Which of P, Q, G, T1 and T2 are needed: one N=Cl bond and three lone pairs of the singlet [N]Cl

The singlet ClN (SMILES [N]Cl). It lies along z. Bond lengths in Å: N–Cl 1.54. We keep 10 electrons in 7 localized RHF/cc-pVDZ orbitals, and freeze the other 14. Filled in the mean field: 1 = σ(N–Cl), 2 = s(N), 3 = πy(N–Cl), 4 = px(Cl), 5 = px(N). Empty: 6 = πy*(N–Cl), 7 = σ*(N–Cl).

H = Σ h_pq E_pq + ½ Σ (pq|rs)(E_pq E_rs − δ_qr E_ps), where E_pq = a_p†a_q + b_p†b_q, and a and b annihilate up and down electrons. Our bounds are for this finite model, defined by these rounded integrals, with h_pq = h_qp, (pq|rs) = (qp|rs) = (rs|pq) and all others zero. Repulsion integrals under 4 were replaced by their mean field. All energies are in millihartree.
h11 = −5502, h22 = −4815, h33 = −4161, h44 = −3933, h55 = −4659, h66 = −4573, h77 = −4350, h12 = −341, h17 = −375, h27 = −195, h36 = −322, h45 = −169
(11|11) = 740, (11|22) = 473, (11|33) = 480, (11|44) = 445, (11|55) = 540, (11|66) = 529, (11|77) = 616, (22|22) = 743, (22|33) = 320, (22|44) = 264, (22|55) = 645, (22|66) = 628, (22|77) = 502, (33|33) = 489, (33|44) = 453, (33|55) = 350, (33|66) = 385, (33|77) = 440, (44|44) = 544, (44|55) = 302, (44|66) = 321, (44|77) = 417, (55|55) = 682, (55|66) = 594, (55|77) = 527, (66|66) = 643, (66|77) = 527, (77|77) = 581
(12|12) = 21, (13|13) = 42, (14|14) = 25, (15|15) = 39, (16|16) = 23, (17|17) = 150, (23|23) = 13, (25|25) = 115, (26|26) = 111, (27|27) = 52, (34|34) = 26, (35|35) = 6, (36|36) = 78, (37|37) = 24, (45|45) = 5, (46|46) = 5, (47|47) = 22, (56|56) = 31, (57|57) = 28, (67|67) = 31
(11|12) = 44, (11|17) = 52, (11|27) = 65, (11|36) = 38, (11|45) = 24, (22|12) = −6, (22|17) = 153, (22|27) = −63, (22|36) = 129, (33|12) = 11, (33|17) = −49, (33|27) = 42, (33|36) = −49, (33|45) = 5, (44|17) = −84, (44|27) = 43, (44|36) = −67, (55|12) = 33, (55|17) = 149, (55|27) = 6, (55|36) = 111, (55|45) = 10, (66|12) = 27, (66|17) = 130, (66|27) = 5, (66|36) = 111, (66|45) = 6, (77|12) = 27, (77|17) = 70, (77|27) = 37, (77|36) = 39, (77|45) = 10
(12|17) = 25, (12|27) = 28, (12|36) = 13, (12|45) = 4, (13|16) = 13, (13|23) = 7, (13|26) = 26, (13|37) = −18, (13|67) = 24, (14|15) = 17, (14|25) = 12, (14|47) = −21, (15|25) = 36, (15|47) = −9, (15|57) = 27, (16|23) = 11, (16|26) = 25, (16|37) = 11, (16|67) = 22, (17|27) = −7, (17|36) = 83, (23|26) = 36, (23|37) = 5, (23|67) = 8, (24|25) = −5, (25|57) = 24, (26|37) = 4, (26|67) = 24, (27|36) = −11, (27|45) = 5, (34|46) = −11, (35|56) = 12, (36|45) = 4

We want the energy E of the lowest singlet to within 0.4. In which order should the standard conditions be added, and which make others redundant? The variational 2-RDM (two-electron reduced density matrix) lower bound, or bootstrap, is a semidefinite program. Its unknowns are the one- and two-body moments (expectation values), and it minimizes ⟨H⟩ under conditions that the true state meets. The moments that it finds, the minimizer, need not be those of any state. They can be taken real, and averaged over spin rotations and the changes of orbitals' signs that leave H unchanged. They obey the sum rules ⟨N⟩ = 10, ⟨E_pq N⟩ = 10⟨E_pq⟩ and ⟨S²⟩ = 0, with ⟨b_p†a_q S₊⟩ = 0 since S₊ = Σ a_p†b_p annihilates a singlet. The usual conditions are ⟨O†O⟩ ≥ 0 for every O that removes two electrons (the P condition), adds two (Q) or moves one (G), and each splits into a singlet and a triplet block by the spin of O. We start with Q alone. We leave aside doublet T2, which is by far the largest block. At each step we try several further conditions, and keep the cheapest that meets the target, or else the cheapest that gains at least half as much as the best.

For orbital 1, say, α1 = a1†a1, β1 = b1†b1, α1′ = 1 − α1, n1 = E11, m1 = 2 − n1, S1 is its spin, and z1 and d1 project on zero and double occupation. A configuration lists the number of electrons in each orbital. The upper bound comes from a trial state, here the lowest singlet eigenvector, at −26492.521. Its main configurations, with their weights rounded down, are 2222200 90.7%, 2222020 4.0%, 2221120 1.1%, 1212211 1.0%, 2022220 0.68%, 2202220 0.59%. Numbers are computed in floating point unless they are called proved. Proved bounds are rounded outwards. Unproved energies and gains can be off by 1 in their last digit, as we round them so that they add up. Working uses the printed numbers, an expectation value given without working uses the unrounded moments, and a 0 may be a small number rounded.

Step 1. Q alone gives −26658.804, which leaves a gap of 166.283. We show a few of the moments, rounded, in units of 10⁻³. We mostly pick ones that differ a lot from the trial state's, or that a test below depends on.
moment | meaning | trial state | minimizer
d6 | πy*(N–Cl) doubly occupied | 67 | −938
d7 | σ*(N–Cl) doubly occupied | 7 | −910
m5 | holes in px(N) | 95 | 0
n6n7 | electrons in πy*(N–Cl) times electrons in σ*(N–Cl) | 18 | 2024
S6·S7 | spin correlation of πy*(N–Cl) and σ*(N–Cl) | −2 | −1430
E71 | an electron from σ(N–Cl) to σ*(N–Cl) | −28 | 250
E71E63 | electrons from σ(N–Cl) to σ*(N–Cl) and from πy(N–Cl) to πy*(N–Cl) | −195 | −930
Against the trial state, the minimizer changes the terms of H that move no electrons by −54.48. Among the others, it saves most on moving two electrons from σ(N–Cl) and πy(N–Cl) to πy*(N–Cl) and σ*(N–Cl) (−123.49).
With K = n6 + n7 electrons excited, ⟨K(K − 1)⟩/⟨K⟩ would be 1 for double excitations alone. It is 1.02 in the trial state and 2.32 in the minimizer, whose excitations come in larger bunches.

To find the numbered tests, we scan thousands of simple inequalities at the minimizer, and pick a few that it breaks, favouring short ones with a large estimated gain.

(1) This tests a diagonal element of P on πy*(N–Cl), with u = a6b6.
⟨u†u⟩ = ⟨α6β6⟩ = ⟨d6⟩ = −938, which is impossible. The trial state gives 67.

Erdahl's T1 condition is ⟨O†O + OO†⟩ ≥ 0 for any sum O of products of three annihilators. The three-body terms cancel. T2 is like T1, but for products of a creator followed by two annihilators. Doublet or quartet limits O to that spin.
A condition's cost is its number of Lagrange multipliers: one for an equation or inequality, and r(r + 1)/2 for each spin block with r rows, which makes 3724 for P, Q and G. Its least eigenvalue is that of its matrix at the current minimizer, in the moments' units, with a row for each distinct product of operators. Its gain is the rise in the bound when we add it and solve again.
condition | cost | least eigenvalue | gain
singlet P | 406 | −946 | 57.093
triplet P | 231 | 0 | 0.000
singlet G | 1225 | −1946 | 158.910
triplet G | 1225 | −973 | 65.083
doublet T1 | 6328 | −973 | 113.502
quartet T1 | 630 | 0 | 0.000
quartet T2 | 10878 | −973 | 134.661
We keep singlet G, and the gap falls to 7.373.

Step 2. The unit is now 10⁻⁴.
moment | meaning | trial state | minimizer
z2 | s(N) empty | 79 | 135
S2·S7 | spin correlation of s(N) and σ*(N–Cl) | −19 | −8
S5·S7 | spin correlation of px(N) and σ*(N–Cl) | 0 | −61
S6·S7 | spin correlation of πy*(N–Cl) and σ*(N–Cl) | −18 | −64
E71² | a pair from σ(N–Cl) to σ*(N–Cl) | −1377 | −1722

(2) X = β2′ + α7 − α2′ takes integer values, so X(X − 1) ≥ 0.
⟨½X(X − 1)⟩ = ⟨α2′ − α2′β2′ − α2′α7 + β2′α7⟩ = 126 − 135 − 55 + 50 = −14, which is impossible. The trial state gives 3.

(3) This tests the amplitude for moving a pair from σ(N–Cl) to σ*(N–Cl) with the P operators u = a7b7, v = a1b1 and w = a2b2.
⟨u†u⟩ = ⟨α7β7⟩ = ⟨d7⟩ = 42
⟨v†v⟩ = ⟨α1β1⟩ = ⟨1 − m1 + z1⟩ = 10000 − 261 + 78 = 9817
⟨w†w⟩ = ⟨α2β2⟩ = ⟨1 − m2 + z2⟩ = 10000 − 253 + 135 = 9882
⟨u†v⟩ = ⟨a7†b7†b1a1⟩ = ⟨½ E71²⟩ = ½(−1722) = −861
⟨u†w⟩ = ⟨a7†b7†b2a2⟩ = ⟨½ E72²⟩ = ½(−945) = −472.5
⟨v†w⟩ = ⟨a2†b2†b1a1⟩ = ⟨½ E21²⟩ = ½(91) = 45.5
For O = 20u + 2v + w, ⟨O†O⟩ = 400(42) + 4(9817) + 9882 + 80(−861) + 40(−472.5) + 4(45.5) = −21648, which is impossible. The trial state gives 11947.

condition | cost | least eigenvalue | gain
singlet P | 406 | −354 | 2.382
triplet P | 231 | 32 | 0.000
triplet G | 1225 | −87 | 3.224
doublet T1 | 6328 | −355 | 3.167
quartet T1 | 630 | 8.6 | 0.000
quartet T2 | 10878 | −216 | 5.668
We keep triplet G, and the gap falls to 4.149.

Step 3.
moment | meaning | trial state | minimizer
m5 | holes in px(N) | 951 | 1130
n6 | electrons in πy*(N–Cl) | 1524 | 1782
n6n7 | electrons in πy*(N–Cl) times electrons in σ*(N–Cl) | 181 | 320
E71² | a pair from σ(N–Cl) to σ*(N–Cl) | −1377 | −1592
E76² | a pair from πy*(N–Cl) to σ*(N–Cl) | 178 | −165

(4) This tests the amplitude for moving a pair from πy*(N–Cl) to σ*(N–Cl) with the T2 operators u = b6†a1a7, v = b1†a1a3 and w = b7†a1a6, writing (u,v) for ⟨u†v + vu†⟩.
(u,u) = ⟨α1β6′α7 + α1′β6α7′⟩ = ⟨½ n7 + ¼ m1n6 − ¼ m1n7 − ¼ n6n7 + ⅓ S1·S6 + ⅓ S1·S7 + ⅓ S6·S7⟩ = ½(330) + ¼(197) − ¼(387) − ¼(320) + ⅓(26) + ⅓(−82) + ⅓(−41) ≈ 5.2
(v,v) = ⟨α1β1′α3 + α1′β1α3′⟩ = ⟨½ m1 − z1 + ⅔ S1·S3⟩ = ½(251) − 70 + ⅔(−28) ≈ 37
(w,w) = ⟨α1α6β7′ + α1′α6′β7⟩ = ⟨½ n6 − ¼ m1n6 + ¼ m1n7 − ¼ n6n7 + ⅓ S1·S6 + ⅓ S1·S7 + ⅓ S6·S7⟩ = ½(1782) − ¼(197) + ¼(387) − ¼(320) + ⅓(26) + ⅓(−82) + ⅓(−41) ≈ 826
(u,v) = ⟨−a7†b1†b6a3⟩ = ⟨−⅙ E13E76 − ⅓ E73E16⟩ = −⅙(−32) − ⅓(−34) ≈ 16.7
(u,w) = ⟨−a7†b7†b6a6⟩ = ⟨−½ E76²⟩ = −½(−165) = 82.5
(v,w) = ⟨−a3†b7†b1a6⟩ = ⟨−⅙ E31E76 − ⅓ E71E36⟩ = −⅙(−234) − ⅓(316) ≈ −66
For O = 7u − 4v − w, (O,O) = 49(5.2) + 16(37) + 826 − 56(16.7) − 14(82.5) + 8(−66) ≈ −945, which is impossible. The trial state gives 2899.

(5) This tests the amplitude for moving a pair from px(N) to πy*(N–Cl) with the T1 operators u = a1a7b7, v = a1a6b6 and w = a1a5b5.
(u,u) = ⟨α1α7β7 + α1′α7′β7′⟩ = ⟨½ m1 + d7 − ½ m1n7⟩ = ½(251) + 85 − ½(387) = 17
(v,v) = ⟨α1α6β6 + α1′α6′β6′⟩ = ⟨½ m1 + d6 − ½ m1n6⟩ = ½(251) + 776 − ½(197) = 803
(w,w) = ⟨α1α5β5 + α1′α5′β5′⟩ = ⟨1 − ½ m1 − m5 + z5 + ½ m1m5⟩ = 10000 − ½(251) − 1130 + 486 + ½(33) = 9247
(u,v) = ⟨a7†b7†b6a6⟩ = ⟨½ E76²⟩ = ½(−165) = −82.5
(u,w) = ⟨a7†b7†b5a5⟩ = ⟨½ E75²⟩ = ½(−926) = −463
(v,w) = ⟨a6†b6†b5a5⟩ = ⟨½ E65²⟩ = ½(−4066) = −2033
For O = 8u + 3v + w, (O,O) = 64(17) + 9(803) + 9247 + 48(−82.5) + 16(−463) + 6(−2033) = −6004, which is impossible. The trial state gives 6592.

condition | cost | least eigenvalue | gain
singlet P | 406 | −234 | 1.457
triplet P | 231 | 24 | 0.000
doublet T1 | 6328 | −239 | 1.734
quartet T1 | 630 | 6.8 | 0.000
quartet T2 | 10878 | −139 | 2.563
We keep singlet P, and the gap falls to 2.692.

Step 4.
moment | meaning | trial state | minimizer
d7 | σ*(N–Cl) doubly occupied | 75 | 97
n6 | electrons in πy*(N–Cl) | 1524 | 1624
S3·S7 | spin correlation of πy(N–Cl) and σ*(N–Cl) | 14 | 33
E63² | a pair from πy(N–Cl) to πy*(N–Cl) | −1495 | −1641
E71² | a pair from σ(N–Cl) to σ*(N–Cl) | −1377 | −1492
Against the trial state, the minimizer changes the terms of H that move no electrons by +5.05. Among the others, it saves most on moving a pair from σ(N–Cl) to σ*(N–Cl) (−1.73), then a pair from πy(N–Cl) to πy*(N–Cl) (−1.14), then two electrons from σ(N–Cl) and πy(N–Cl) to πy*(N–Cl) and σ*(N–Cl) (−0.78).

(6) This tests the amplitude for moving an electron from σ(N–Cl) to s(N) with the T2 operators u = b7†a1a7, v = b7†a2a7 and w = b3†a1a3.
(u,u) = ⟨α1α7β7′ + α1′α7′β7⟩ = ⟨½ n7 − d7 + ⅔ S1·S7⟩ = ½(328) − 97 + ⅔(−86) ≈ 9.7
(v,v) = ⟨α2α7β7′ + α2′α7′β7⟩ = ⟨½ n7 − d7 + ⅔ S2·S7⟩ = ½(328) − 97 + ⅔(−21) = 53
(w,w) = ⟨α1α3β3′ + α1′α3′β3⟩ = ⟨½ m3 − z3 + ⅔ S1·S3⟩ = ½(357) − 88 + ⅔(−34) ≈ 68
(u,v) = ⟨a2†a1α7 − a2†a1β7⟩ = ⟨−⅙ E21n7 − ⅓ E71E27⟩ = −⅙(105) − ⅓(−145) ≈ 31
(u,w) = ⟨−a3†b7†b3a7⟩ = ⟨⅔ S3·S7⟩ = ⅔(33) = 22
(v,w) = 0
For O = 4u − 2v − w, (O,O) = 16(9.7) + 4(53) + 68 − 16(31) − 8(22) + 4(0) ≈ −237, which is impossible. The trial state gives 65.

condition | cost | least eigenvalue | gain
triplet P | 231 | 24 | 0.000
doublet T1 | 6328 | −16 | 0.277
quartet T1 | 630 | 6.1 | 0.000
quartet T2 | 10878 | −22 | 1.586
We keep quartet T2, and the gap falls to 1.106.

Step 5.
moment | meaning | trial state | minimizer
m5 | holes in px(N) | 951 | 1028
n6 | electrons in πy*(N–Cl) | 1524 | 1646
S5·S6 | spin correlation of px(N) and πy*(N–Cl) | 0 | −27
E54 | an electron from px(Cl) to px(N) | 335 | 375
E71E63 | electrons from σ(N–Cl) to σ*(N–Cl) and from πy(N–Cl) to πy*(N–Cl) | −1950 | −2034

condition | cost | least eigenvalue | gain
triplet P | 231 | 19 | 0.000
doublet T1 | 6328 | −6.3 | 0.095
quartet T1 | 630 | 6.4 | 0.000
We keep doublet T1, and the gap falls to 1.011.

We stop here, at our limit of five steps.

The bound falls short of the target.

T2′ extends T2 by letting each of its two squares add its own single annihilators, on any of the same orbitals, to O.
We are left with singlet Q, triplet Q, singlet G, triplet G, singlet P, quartet T2 and doublet T1, which cost 20699 and leave 1.011. For comparison, P, Q and G leave 2.692, and all nine blocks leave 1.011. Adding all of T2′ to those, at a cost of 74781, would leave 0.168.

For the conditions that we kept, the Lagrange multipliers write H as a constant plus terms with nonnegative expectation values (a sum-of-squares certificate, too long to print). Rounding them and the trial state, checking in exact arithmetic and rounding the result outwards proves −26493.533 ≤ E ≤ −26492.520.
Evaluating the certificate in the trial state shows where the remaining gap is, rounded so as to add up: 0.104 in singlet Q, 0.060 in triplet Q, 0.478 in singlet G, 0.026 in triplet G, 0.289 in quartet T2 and 0.054 in doublet T1. The other condition has under 0.001.